Mean-field theory and entanglement in the XYZ model on a star with three arms

Each site has a spin ½ with Pauli matrices X, Y, Z, and a string is a product of these. Is the lowest energy of a product of single-site states also a lower bound on the lowest eigenvalue E₀?
  H = X₁X₂ + X₁X₃ + X₁X₄ + Y₁Y₂ + Y₁Y₃ + Y₁Y₄ + 4Z₁Z₂ + 4Z₁Z₃ + 4Z₁Z₄

Bounds are rounded outwards (lower ones down, upper ones up). Percentages come from the rounded numbers as printed.

Such a product, with Bloch vectors (xᵢ, yᵢ, zᵢ), has the energy E = x₁x₂ + x₁x₃ + x₁x₄ + y₁y₂ + y₁y₃ + y₁y₄ + 4z₁z₂ + 4z₁z₃ + 4z₁z₄. Each vector has length at most 1, so with one Lagrange multiplier for each site,
  L = 12(x₁² + y₁² + z₁²) + 4(x₂² + y₂² + z₂²) + 4(x₃² + y₃² + z₃²) + 4(x₄² + y₄² + z₄²) ≤ 24,
and completing the squares gives
  2E + L = 4(z₁ + z₂)² + 4(z₁ + z₃)² + 4(z₁ + z₄)² + (1/4)(x₁ + 4x₂)² + (1/4)(x₁ + 4x₃)² + (1/4)(x₁ + 4x₄)² + (45/4)x₁² + (1/4)(y₁ + 4y₂)² + (1/4)(y₁ + 4y₃)² + (1/4)(y₁ + 4y₄)² + (45/4)y₁².
So every product of single-site states, and every mixture of them, has E ≥ −12.

Now allow entanglement, and start from the uniform mixture with Z₁Z₂ = Z₁Z₃ = Z₁Z₄ = −1. With c = cos θ and s = sin θ, U = exp(iθG/2) has U†PU = cP + i·sPG if P anticommutes with G. Apply U in turn for
  G = X₁Y₃Z₄, c₁ = 24/25, s₁ = 7/25
  G = X₁Z₃Y₄, c₂ = 24/25, s₂ = 7/25
  G = X₁Y₂Z₃, c₃ = 40/41, s₃ = 9/41
Only products of the fixed strings have nonzero means in the starting state, so ⟨X₁X₂⟩ = −c₁s₃ = −216/1025, ⟨X₁X₃⟩ = −s₁c₂c₃ = −1344/5125, ⟨X₁X₄⟩ = −c₁s₂ = −168/625, ⟨Y₁Y₂⟩ = −c₂s₃ = −216/1025, ⟨Y₁Y₃⟩ = −s₁ = −7/25, ⟨Y₁Y₄⟩ = −s₂c₃ = −56/205, ⟨Z₁Z₂⟩ = −c₁c₂ = −576/625, ⟨Z₁Z₃⟩ = −c₂c₃ = −192/205, ⟨Z₁Z₄⟩ = −c₁c₃ = −192/205. This gives ⟨H⟩ = −216/1025 − 1344/5125 − 168/625 − 216/1025 − 7/25 − 56/205 + 4·(−576/625) + 4·(−192/205) + 4·(−192/205) ≤ −12.6847. That is 5.7% deeper than the bound on products. So mean-field theory gives no lower bound, and every ground state is entangled.

On any set of mutually anticommuting strings P, Σ⟨P⟩² ≤ 1, because the operator Σ⟨P⟩P has the mean Σ⟨P⟩² and squares to that same number. These inequalities can be added with weights. The weighted sets
  1 × {X₁X₄, Y₁Y₂, Z₁Z₃}
  1 × {X₁X₂, Y₁Y₃, Z₁Z₄}
  1 × {X₁X₃, Y₁Y₄, Z₁Z₂}
add up to ⟨X₁X₂⟩² + ⟨X₁X₃⟩² + ⟨X₁X₄⟩² + ⟨Y₁Y₂⟩² + ⟨Y₁Y₃⟩² + ⟨Y₁Y₄⟩² + ⟨Z₁Z₂⟩² + ⟨Z₁Z₃⟩² + ⟨Z₁Z₄⟩² ≤ 3. By Cauchy–Schwarz, with each squared coupling divided by its coefficient in that sum,
  ⟨H⟩² ≤ 3·(1 + 1 + 1 + 1 + 1 + 1 + 16 + 16 + 16) = 162,
so all states have ⟨H⟩ ≥ −9√2 ≥ −12.7280.

Hence −12.7280 ≤ E₀ ≤ −12.6847, a gap of 0.34% of the trial energy's depth below the spectrum's mean (at 0). Numerically (uncertified) E₀ ≈ −12.7178, so the upper bound has 76% of the slack.